The minimal polynomial of four Pauli strings on two qubits

Each site has a spin ½ with Pauli matrices X, Y, Z, and a string is a product of these. Without writing a matrix, find the lowest eigenvalue E₀ of
  (a) H = Z₂ − 3Z₁X₂ + X₁Z₂ + 2Z₁Z₂
  (b) H = Z₂ − 2Z₁X₂ − 2X₁Z₂ − 2Z₁Z₂
  (c) H = Z₂ + Z₁X₂ + X₁Z₂ + Z₁Z₂
  (d) H = 2Z₂ − 3Z₁X₂ + 2X₁Z₂ − 3Z₁Z₂

Bounds are rounded outwards (lower ones down, upper ones up). Percentages come from the rounded numbers as printed, and are rounded up.

(a) In H², only commuting pairs leave cross terms:
  2(Z₂)(X₁Z₂) = 2X₁
  2(Z₂)(2Z₁Z₂) = 4Z₁
  2(−3Z₁X₂)(X₁Z₂) = −6Y₁Y₂
Multiplying on,
  H² = 15 + 2X₁ + 4Z₁ − 6Y₁Y₂
  H³ = 25Z₂ − 51Z₁X₂ + 35X₁Z₂ + 34Z₁Z₂ − 12X₂ + 12X₁X₂
  H⁴ = 281 + 60X₁ + 120Z₁ − 180Y₁Y₂

Try H⁴ = a + bH + cH² + dH³. Four of the coefficients require
  X₁: 2c = 60
  X₂: −12d = 0
  constant: a + 15c = 281
  Z₂: b + 25d = 0
The only solution is a = −169, b = 0, c = 30, d = 0, and it fits every string. No lower degree works, so the eigenvalues are exactly the roots of x⁴ − 30x² + 169 = (x² − 2x − 13)(x² + 2x − 13). The factor x² + 2x − 13 first vanishes at −1 − √14 ≈ −4.74 and x² − 2x − 13 first vanishes at 1 − √14 ≈ −2.74. The lowest root is −1 − √14 ≈ −4.7417.

Dividing out that root leaves q(x) = x³ + (−1 − √14)x² + (−15 + 2√14)x − 13 + 13√14, with q(E₀) = −112 − 8√14, and the projector on the lowest level is
  q(H)/q(E₀) = (1/4)[1 + (−4/13 − 9√14/182)Z₂ + (3√14/14)Z₁X₂ + (−9/13 − 2√14/91)X₁Z₂ − (√14/7)Z₁Z₂ + (√14/14)X₁ + (√14/7)Z₁ − (3√14/14)Y₁Y₂ + (6/13 − 3√14/91)X₂ + (−6/13 + 3√14/91)X₁X₂].
Its trace is 4·(1/4) = 1, the number of ground states, and each coefficient in the bracket is that string's mean over them. As a check, ⟨H⟩ = −4/13 − 9√14/182 − 3·(3√14/14) − 9/13 − 2√14/91 + 2·(−√14/7) = −1 − √14.

(b) The cross terms are
  2(Z₂)(−2X₁Z₂) = −4X₁
  2(Z₂)(−2Z₁Z₂) = −4Z₁
  2(−2Z₁X₂)(−2X₁Z₂) = 8Y₁Y₂
Multiplying on,
  H² = 13 − 4X₁ − 4Z₁ + 8Y₁Y₂
  H³ = 29Z₂ − 42Z₁X₂ − 46X₁Z₂ − 30Z₁Z₂ + 8X₂ + 16X₁X₂
  H⁴ = 265 − 104X₁ − 104Z₁ + 208Y₁Y₂

Try H⁴ = a + bH + cH² + dH³. Four of the coefficients require
  X₁: −4c = −104
  X₂: 8d = 0
  constant: a + 13c = 265
  Z₂: b + 29d = 0
The only solution is a = −73, b = 0, c = 26, d = 0, which fits every string and gives x⁴ − 26x² + 73. The largest x² is 13 + 4√6 ≈ 22.7980, so E₀ = −√(13 + 4√6).

For comparison, take the state (unnormalized, with Z = 1 on ↑):
  3|↑↑⟩ + 3|↑↓⟩ + 2|↓↑⟩ − 6|↓↓⟩ on sites 1 and 2, with ⟨Z₂⟩ = −16/29, ⟨X₁Z₂⟩ = 24/29, ⟨Z₁X₂⟩ = 21/29, ⟨Z₁Z₂⟩ = 16/29
This gives ⟨H⟩ = −16/29 − 2·(21/29) − 2·(24/29) − 2·(16/29) = −138/29 ≤ −4.7586. So −4.7748 ≤ E₀ ≤ −4.7747, and that state misses at most 0.34% of E₀.

(c) The cross terms are
  2(Z₂)(X₁Z₂) = 2X₁
  2(Z₂)(Z₁Z₂) = 2Z₁
  2(Z₁X₂)(X₁Z₂) = 2Y₁Y₂
Multiplying on,
  H² = 4 + 2X₁ + 2Z₁ + 2Y₁Y₂
  H³ = 8Z₂ + 6Z₁X₂ + 8X₁Z₂ + 6Z₁Z₂ + 2X₂ − 2X₁X₂
  H⁴ = 28 + 16X₁ + 16Z₁ + 16Y₁Y₂

Try H⁴ = a + bH + cH² + dH³. Four of the coefficients require
  X₁: 2c = 16
  X₂: 2d = 0
  constant: a + 4c = 28
  Z₂: b + 8d = 0
The only solution is a = −4, b = 0, c = 8, d = 0, which fits every string and gives x⁴ − 8x² + 4 = (x² − 2x − 2)(x² + 2x − 2). The factor x² + 2x − 2 first vanishes at −1 − √3 ≈ −2.73 and x² − 2x − 2 first vanishes at 1 − √3 ≈ −0.73. The lowest root is −1 − √3 ≈ −2.7321.

Now q(x) = x³ + (−1 − √3)x² + (−4 + 2√3)x − 2 + 2√3, with q(E₀) = −24 − 8√3, and
  q(H)/q(E₀) = (1/4)[1 + (−1/2 − √3/6)Z₂ − (√3/3)Z₁X₂ + (−1/2 − √3/6)X₁Z₂ − (√3/3)Z₁Z₂ + (√3/3)X₁ + (√3/3)Z₁ + (√3/3)Y₁Y₂ + (−1/2 + √3/6)X₂ + (1/2 − √3/6)X₁X₂].
Its trace is 4·(1/4) = 1. As a check, ⟨H⟩ = −1/2 − √3/6 − √3/3 − 1/2 − √3/6 − √3/3 = −1 − √3.

(d) The cross terms are
  2(2Z₂)(2X₁Z₂) = 8X₁
  2(2Z₂)(−3Z₁Z₂) = −12Z₁
  2(−3Z₁X₂)(2X₁Z₂) = −12Y₁Y₂
Multiplying on,
  H² = 26 + 8X₁ − 12Z₁ − 12Y₁Y₂
  H³ = 104Z₂ − 102Z₁X₂ + 104X₁Z₂ − 102Z₁Z₂ + 36X₂ − 36X₁X₂
  H⁴ = 1028 + 416X₁ − 624Z₁ − 624Y₁Y₂

Try H⁴ = a + bH + cH² + dH³. Four of the coefficients require
  X₁: 8c = 416
  X₂: 36d = 0
  constant: a + 26c = 1028
  Z₂: 2b + 104d = 0
The only solution is a = −324, b = 0, c = 52, d = 0, which fits every string and gives x⁴ − 52x² + 324 = (x² − 4x − 18)(x² + 4x − 18). The factor x² + 4x − 18 first vanishes at −2 − √22 ≈ −6.69 and x² − 4x − 18 first vanishes at 2 − √22 ≈ −2.69. The lowest root is −2 − √22 ≈ −6.6904.

Now q(x) = x³ + (−2 − √22)x² + (−26 + 4√22)x − 36 + 18√22, with q(E₀) = −352 − 32√22, and
  q(H)/q(E₀) = (1/4)[1 + (−1/2 − √22/22)Z₂ + (3√22/22)Z₁X₂ + (−1/2 − √22/22)X₁Z₂ + (3√22/22)Z₁Z₂ + (√22/11)X₁ − (3√22/22)Z₁ − (3√22/22)Y₁Y₂ + (−1/2 + √22/22)X₂ + (1/2 − √22/22)X₁X₂].
Its trace is 4·(1/4) = 1. As a check, ⟨H⟩ = 2·(−1/2 − √22/22) − 3·(3√22/22) + 2·(−1/2 − √22/22) − 3·(3√22/22) = −2 − √22.